Local-energy lower bounds in the triplet M = 0⁺ sector of charges −1, −1, +3/2 with masses 1, 1, ∞ in a plane

Particles 1, 2 and 3 have charges −1, −1, +3/2 and masses 1, 1, ∞, and move in a continuous plane, with 1/r potentials. The first two are identical, with spin ½. With ħ = 1,
H = p₁²/2 + p₂²/2 − 1.5/r₁ − 1.5/r₂ + 1/r₁₂,
where r₁ and r₂ are measured from particle 3.
The triplet M = 0⁺ sector has angular momentum 0, even parity under reflection and antisymmetry in the positions of 1 and 2. Its continuum starts at E∞ = −4.5, the 1s energy of the pair (1, 3). Bound the bottom E₁ of its spectrum from below without knowing any higher level, with gaps relative to the binding energy B = E∞ − E₁.

Bounds and the final range are rounded outwards (lower ends down, upper ends up). Gaps come from the printed numbers.

Barta's inequality. Exchange symmetry forces a node on r₁ = r₂. Take φ = N exp(−S) with N = (r₂² − r₁²), which needn't be normalizable. Writing ψ = φf gives ⟨H⟩ = ∫ |φ|² Σᵢ|∇ᵢf|²/(2mᵢ) + ⟨Hφ/φ⟩, so E₁ is at least the infimum of the local energy Hφ/φ = V + Σᵢ(ΔᵢS − |∇ᵢS|² + 2∇ᵢS·∇ᵢN/N)/(2mᵢ), as the kinetic energy annihilates N. The poles of the potential V cancel if S's slope in each distance is exactly that pair's reduced mass times its attraction, divided by ½ (in a plane) plus the order of N's zero where that pair meets, here 1 × 1.5/0.5 and −0.5 × 1/1.5. That gives S₀ = 3r₁ + 3r₂ − (1/3)r₁₂ and, with θᵢ the angle at particle i,
Hφ/φ = −82/9 + cos θ₁ + cos θ₂ + 6/(r₁ + r₂),
whose last term is positive and vanishes far out. The rest is least on a straight line, since a stationary triangle would need all three cosines' coefficients to share a strict sign. With particle 1, 2 or 3 in the middle it is −82/9, −82/9 or −64/9, so E₁ ≥ −82/9. Dropping the repulsion gives −5, which is better. From above, 142 Hylleraas terms give E₁ ≤ −4.58634, which sets the scale B ≈ 0.08634.

Cubic corrections. Take S = S₀ + P/(ℓ² + r₁² + r₂²) with ℓ = 4, where the cubic P leaves those slopes unchanged wherever two particles meet. Hφ/φ is concave in P, so the best P solves a convex problem. Its terms were dropped one at a time, always the one least missed on a sample of triangles. The table admits them in the reverse order, and gives the best bound so far:
term added | E₁ ≥ | gap/B
(r₁³ + r₂³) | −7.65 | 35
(r₁ + r₂)(r₁r₂ − r₁₂²) | −6.45 | 22
r₁₂³ | −5.81 | 14
r₁₂² | −5.64 | 12
[r₁r₂(r₁ + r₂ − r₁₂) + r₁₂(r₁² + r₂²)/2] | −5.577 | 11
(r₁² + r₂²) | −5.576 | 11
With all the terms, ℓ = 0.4 gives −6.08, ℓ = 0.8 gives −5.9 and ℓ = 2 gives −5.59.

Certificates. Clearing denominators turns Hφ/φ − E into a polynomial of degree 12, and its Bernstein coefficients are checked to be nonnegative on boxes of size and shape that cover all triangles, however large. With P's coefficients rounded, which can cost a little,
P = −1.6(r₁³ + r₂³) proves E₁ ≥ −7.66;
P = −1.8(r₁³ + r₂³) − 0.13(r₁ + r₂)(r₁r₂ − r₁₂²) proves E₁ ≥ −6.46;
P = 0.71r₁₂² − 2.5(r₁³ + r₂³) − 0.64r₁₂³ − 0.97(r₁ + r₂)(r₁r₂ − r₁₂²) proves E₁ ≥ −5.65. On a few triangles, the local energy of S₀ compares as follows with that for the last P, whose three parts use the unrounded slopes:
r₁, r₂, r₁₂ | Hφ/φ for S₀ | S's three slopes | V | terms linear in S | quadratic term | Hφ/φ
1, 2, 3 | −5.1 | 2.75, 1.87, −0.122 | −1.9 | 1.8 | −5.0 | −5.1
1, 5, 4 | −8.1 | 2.70, 0.242, 0.179 | −1.55 | 1.01 | −3.27 | −3.81
1, 5, 6 | −6.1 | 3.12, 0.515, −0.113 | −1.6 | 1.4 | −4.6 | −4.8
3, 4, 5 | −6.9 | 1.72, 0.843, 0.325 | −0.68 | −0.45 | −2.49 | −3.62
4, 5, 1 | −8.4 | 1.38, 0.739, −0.0358 | 0.33 | −0.33 | −1.25 | −1.25
6, 8, 10 | −7.3 | 1.67, 0.595, 0.475 | −0.34 | −0.35 | −2.50 | −3.19

What holds the cubic bound down at ℓ = 4. The dual optimum (uncertified) is a distribution over the triangles where Hφ/φ is least, here with r₁ ≤ r₂. Each row merges nearby triangles and shows the heaviest:
weight | r₁, r₂, r₁₂
52% | infinitely large, as ≈ 0 : 1.00 : 1.00 (flat)
42% | 13.1, 48.0, 61.1 (flat)
6% | 0.15, 2.28, 2.13 (flat)
< 1% | all others

Higher degrees. Take S = S₀ + P/(ℓ² + r₁² + r₂²)ⁿ, with P of degree 2n + 1 and ℓ from a coarse scan:
n | coefficients | ℓ | E₁ ≥ | gap/B | seconds
1 | 6 | 4 | −5.576 | 11 | 0.6
2 | 23 | 4 | −4.646 | 0.69 | 3
3 | 55 | 3 | −4.59626 | 0.11 | 20
4 | 106 | 2 | −4.58926 | 0.034 | 70
So −4.58926 ≤ E₁ ≤ −4.58634. The binding energy lies between 0.08634 and 0.08926.